Building the Kantorovich potential of five electrons on 10 sites of a simple cubic lattice

A finite lattice model has five electrons, at most one per site. The sites are A (1,0,0), B (2,0,0), C (0,0,1), D (1,0,1), E (2,0,1), F (3,0,1), G (3,1,1), H (2,0,2), J (3,1,2), K (3,2,2). The Coulomb pair energy 60/r is rounded to w = 60, 42, 35, 30, 27, 24, 20, 19, 18, 17, 16 at squared distances r² = 1, 2, 3, 4, 5, 6, 9, 10, 11, 12, 14. The mean occupations are ρ = A 0.6, B 0.6, C 0.6, D 0.2, E 0.4, F 0.6, G 0.4, H 0.6, J 0.4, K 0.6. A plan is a mixture of configurations (lists of occupied sites) with these means, and V is the least mean repulsion of any plan. No quantum state with these occupations has less.

The pair energies are
   B  C  D  E  F  G  H  J  K
A 60 42 60 42 27 24 27 20 17
B    27 42 60 42 35 30 24 20
C       60 30 20 19 27 18 16
D          60 30 27 42 24 20
E             60 42 60 35 24
F                60 42 42 27
G                   35 60 42
H                      42 27
J                         60

Given any potential u on the sites, call a configuration's repulsion minus its sum of u its net energy. If c is the lowest of the 252 net energies, averaging gives V ≥ c + Σ u_i ρ_i. Start from the Hartree potential Σ_{j≠i} w_ij ρ_j, rounded: u = A 150, B 163, C 118, D 197, E 208, F 166, G 175, H 155, J 166, K 119. The lowest is ADEGJ, with c = 394 − 150 − 197 − 208 − 175 − 166 = −502, so V ≥ −502 + 781.6 = 279.6.

If every lowest configuration has at most k electrons in a set S, but ρ(S) > k, raising u on S by δ gains δ(ρ(S) − k), until a fuller configuration ties. Each step scans many sets for an S with a large gain. It lists the configurations that are lowest, then one that ties with them soonest and its present net energy.
1. S = ACFHK has ρ = 3 but gets 1 from ADEGJ. ADEGK has 2 there, at 358 − 150 − 197 − 208 − 175 − 119 = −491, so δ = 11. Now u = (161, 163, 129, 197, 208, 177, 175, 166, 166, 130), c = −513, V ≥ 301.6.
2. S = ABC has ρ = 1.8 but gets 1 from ADEGJ, ADEGK. ACEGJ has 2 there, at 332 − 161 − 129 − 208 − 175 − 166 = −507, so δ = 6. Now u = (167, 169, 135, 197, 208, 177, 175, 166, 166, 130), c = −519, V ≥ 306.4.
3. S = ABCH has ρ = 2.4 but gets at most 2 from ACEGJ, ADEGJ, ADEGK. ACFHJ has 3 there, at 307 − 167 − 135 − 177 − 166 − 166 = −504, so δ = 15. Now u = (182, 184, 150, 197, 208, 177, 175, 181, 166, 130), c = −549, V ≥ 312.4.
4. S = ABEFGHJK has ρ = 4.2 but gets 4 from ACEGJ, ACFHJ. AEGHK has 5 there, at 340 − 182 − 208 − 175 − 181 − 130 = −536, so δ = 13. Now u = (195, 197, 150, 197, 221, 190, 188, 194, 179, 143), c = −601, V ≥ 315.
5. S = BCDK has ρ = 2 but gets 1 from ACEGJ, ACFHJ, AEGHK. ABFHK has 2 there, at 319 − 195 − 197 − 190 − 194 − 143 = −600, so δ = 1. Now u = (195, 198, 151, 198, 221, 190, 188, 194, 179, 144), c = −602, V ≥ 316.
6. S = BCFGJK has ρ = 3.2 but gets at most 3 from ABFHK, ABGHK, ACEGJ, ACFHJ, ACFHK, ADFHK, AEGHK, BDFHK, BDGHK. BCFHK has 4 there, at 278 − 198 − 151 − 190 − 194 − 144 = −599, so δ = 3. Now u = (195, 201, 154, 198, 221, 193, 191, 194, 182, 147), c = −611, V ≥ 316.6.

The lowest configurations can now be mixed into ρ, and such a plan attains the bound:
probability | configuration | repulsion | sum of u
0.4 | ACEGJ | 42 + 42 + 24 + 20 + 30 + 19 + 18 + 42 + 35 + 60 = 332 | 943
0.2 | ABFHK | 60 + 27 + 27 + 17 + 42 + 30 + 20 + 42 + 27 + 27 = 319 | 930
0.2 | BCFHK | 27 + 42 + 30 + 20 + 20 + 27 + 16 + 42 + 27 + 27 = 278 | 889
0.2 | BDFHK | 42 + 42 + 30 + 20 + 30 + 42 + 20 + 42 + 27 + 27 = 322 | 933
Hence V = 0.4·332 + 0.2·319 + 0.2·278 + 0.2·322 = 316.6, which is 74.32 below the mean field, Σ_{i<j} w_ij ρ_i ρ_j = 390.92. Relative to that 74.32, the gap was 50% initially, 20% after step 1, 5.7% after step 3 and 0.81% after step 5.

A state with this density exceeds V by its mean net energy above c. The next configurations are ACEGK (1 above), BCFHJ (1 above), ABCGH (2 above), ABCHJ (2 above), ABFHJ (2 above) and ACEFJ (2 above), which ties with one other. So any state with this density, quantum or classical, whose repulsion is at most 316.7 has at least 90% of its probability on the eight lowest ones.